The 5dσ level of an electron and the charges 3 and −2 at R = 20 bohr

An electron in ℝ³ has H = −½Δ − 3/r_A + 2/r_B in atomic units, with A and B fixed 20 apart. In ξ = (r_A+r_B)/20 and η = (r_B−r_A)/20, 5dσ has axial angular momentum m = 0, 2 nodes in ξ and 2 nodes in η. We enclose the 5dσ eigenvalue E.

Bounds are rounded outwards (lower ones down, upper ones up). Gaps and percentages come from the printed numbers, unless stated otherwise.

At R = 0 the level is the 5d state of charge 1, at −1/50. At large R, 5dσ becomes A's n = 5 parabolic state with n₁ = 2, n₂ = 2, at −9/50.

With E = −(1/200)p², 2r_Ar_B(H−E) splits into
X = −∂(ξ²−1)∂ + p²(ξ²−1) − 20ξ on ξ > 1 and Y = −∂(1−η²)∂ + p²(1−η²) − 100η on |η| < 1.
Let α be X's third eigenvalue, and β Y's third. Both grow with p, and they cancel at the p of 5dσ. So any p and λ with α ≥ λ ≥ −β prove E ≥ −(1/200)p², and the reverse inequalities prove the reverse.

For a lower bound take p = 4.5 and λ = 26, and put ν = 20/2p = 20/9 and x = 9(ξ−1). Expand in Laguerre functions, f = e^(−x/2) Σ cₖLₖ(x). X is the diagonal 18(k+1/2) − ν(ν−1) − 20, plus D†D with D = x d/dx + x/2 − 11/9. D†D is a sum of squares that link neighbouring k. Dropping the squares that reach k ≥ 4 can only lower X − 26. It leaves a diagonal tail ≥ 32.2 and this form, exact in the proof and rounded here:
−39.72c₀² − 21.72c₁² − 3.716c₂² + 14.28c₃² + (1.222c₀ + c₁)² + (0.2222c₁ + 2c₂)² + (−0.7778c₂ + 3c₃)².
Gaussian elimination, here and below on the exact form, gives the pivots −38.2 (c₀), −20.6 (c₁), 0.898 (c₂), 17.2 (c₃). Each negative one counts an eigenvalue under λ, and with 2 negative pivots, α ≥ 26.

On series Σ (2l+1)uₗPₗ(η) of Legendre polynomials, Y + 26 has the form Σ [(2l+1)(l²+l−74)uₗ² + 100(l+1)(uₗ−uₗ₊₁)² + 20.25(l+1)(l+2)(uₗ−uₗ₊₂)²/(2l+3)]. Dropping the squares that reach l ≥ 10 leaves a tail ≥ 36 and this symmetric 10×10 band matrix:
l | diagonal | to l+1 | to l+2 | pivot
0 | 39.5 | −100 | −13.5 | 39.5
1 | 108.3 | −200 | −24.3 | −145
2 | 208.2 | −300 | −34.71 | 582
3 | 335.3 | −400 | −45 | 223
4 | 503.9 | −500 | −55.23 | −274
5 | 726.4 | −600 | −65.42 | 1963
6 | 1015 | −700 | −75.6 | 908
7 | 1381 | −800 | −85.76 | 814
8 | 1742 | −900 | – | 827
9 | 1290 | – | – | 94.8
With 2 negative pivots, β ≥ −26 and E ≥ −(1/200)(4.5)² ≥ −0.102.

For an upper bound keep every square, but set the coefficients with k ≥ 4 or l ≥ 10 to zero, which can only raise α and β. At p = 4.2, λ = 23.1 and ν = 50/21, X − 23.1 gives
−37.99c₀² − 21.19c₁² − 4.388c₂² + 12.41c₃² + (1.381c₀ + c₁)² + (0.3810c₁ + 2c₂)² + (−0.6190c₂ + 3c₃)² + (−1.619c₃)²,
with pivots −36.1 (c₀), −20.0 (c₁), 0.0243 (c₂), −118 (c₃), so α < 23.1. Y + 23.1 gives Σ [(2l+1)(l²+l−76.9)uₗ² + 100(l+1)(uₗ−uₗ₊₁)² + 17.64(l+1)(l+2)(uₗ−uₗ₊₂)²/(2l+3)]:
l | diagonal | to l+1 | to l+2 | pivot
0 | 34.86 | −100 | −11.76 | 34.9
1 | 96.47 | −200 | −21.17 | −190
2 | 187.5 | −300 | −30.24 | 470
3 | 306.1 | −400 | −39.2 | 149
4 | 466.2 | −500 | −48.11 | −707
5 | 680.3 | −600 | −56.99 | 1196
6 | 960.3 | −700 | −65.86 | 703
7 | 1318 | −800 | −74.71 | 564
8 | 1766 | −900 | – | 424
9 | 2316 | – | – | −123
With 3 negative pivots, β < −23.1 and E < −0.088.

Keeping N Laguerre and L Legendre terms, and tuning p, gives these bounds on E. The spreads are the distances between the two bounds on α, and on β, at the true p.
N | L | α spread | β spread | lower | upper | gap/(−E) | time
0 | 0 | – | – | −0.649 | none | – | 6 ms
4 | 4 | 0.02 | 124 | −0.351 | −0.001 | 386% | 10 ms
4 | 6 | 0.02 | 63 | −0.222 | −0.039 | 202% | 10 ms
4 | 8 | 0.02 | 13 | −0.107 | −0.074 | 36% | 10 ms
4 | 10 | 0.02 | 3 | −0.0977 | −0.0887 | 9.9% | 8 ms
4 | 12 | 0.02 | 0.1 | −0.09106 | −0.09063 | 0.47% | 8 ms
5 | 14 | 0.0009 | 0.002 | −0.0907241 | −0.0907167 | 0.0082% | 9 ms
6 | 16 | 4×10⁻⁵ | 1×10⁻⁵ | −0.09071824 | −0.09071808 | 0.00018% | 10 ms
8 | 18 | 2×10⁻⁷ | 3×10⁻⁸ | −0.09071812241 | −0.09071812184 | 6.3×10⁻⁷% | 9 ms
The first row, with no squares, solves 10p + 10/p − 100/p² = 114. With long cuts but one whole group of squares omitted, the bound is −0.282 without 100(1−η) (211% too low), −0.127 without p²(1−η²) (40% too low) and −0.103 without D†D (14% too low).

Uncertified, the eigenfunctions of X and Y for 5dσ have ⟨ξ⟩ = 1.513, ⟨ξ²⟩ = 2.460, ⟨η⟩ = 0.676 and ⟨η²⟩ = 0.505. So ⟨1/r_A⟩ = (1/10)(1.513 + 0.676)/(2.460 − 0.505) = 0.112, ⟨1/r_B⟩ = (1/10)(1.513 − 0.676)/(2.460 − 0.505) = 0.0428. Their unrounded values give ⟨−½Δ⟩ = 0.160 and, by the virial theorem, dE/dR = −0.0034.

Changing the number of ξ nodes from 2, cuts that reach a gap of 0.01% before rounding give:
level | ξ, η nodes | p | N | L | E
3dσ | 0, 2 | 8.8 | 2 | 17 | [−0.38327, −0.38325]
4dσ | 1, 2 | 5.9 | 3 | 15 | [−0.17587, −0.17585]
5dσ | 2, 2 | 4.3 | 5 | 14 | [−0.090725, −0.090716]
6dσ | 3, 2 | 3.2 | 7 | 14 | [−0.051660, −0.051657]
7dσ | 4, 2 | 2.5 | 9 | 14 | [−0.032037, −0.032035]
Written as −1/(2(n−δ)²), their midpoints have the quantum defects δ ≈ 1.858, 2.314, 2.652, 2.889 and 3.049.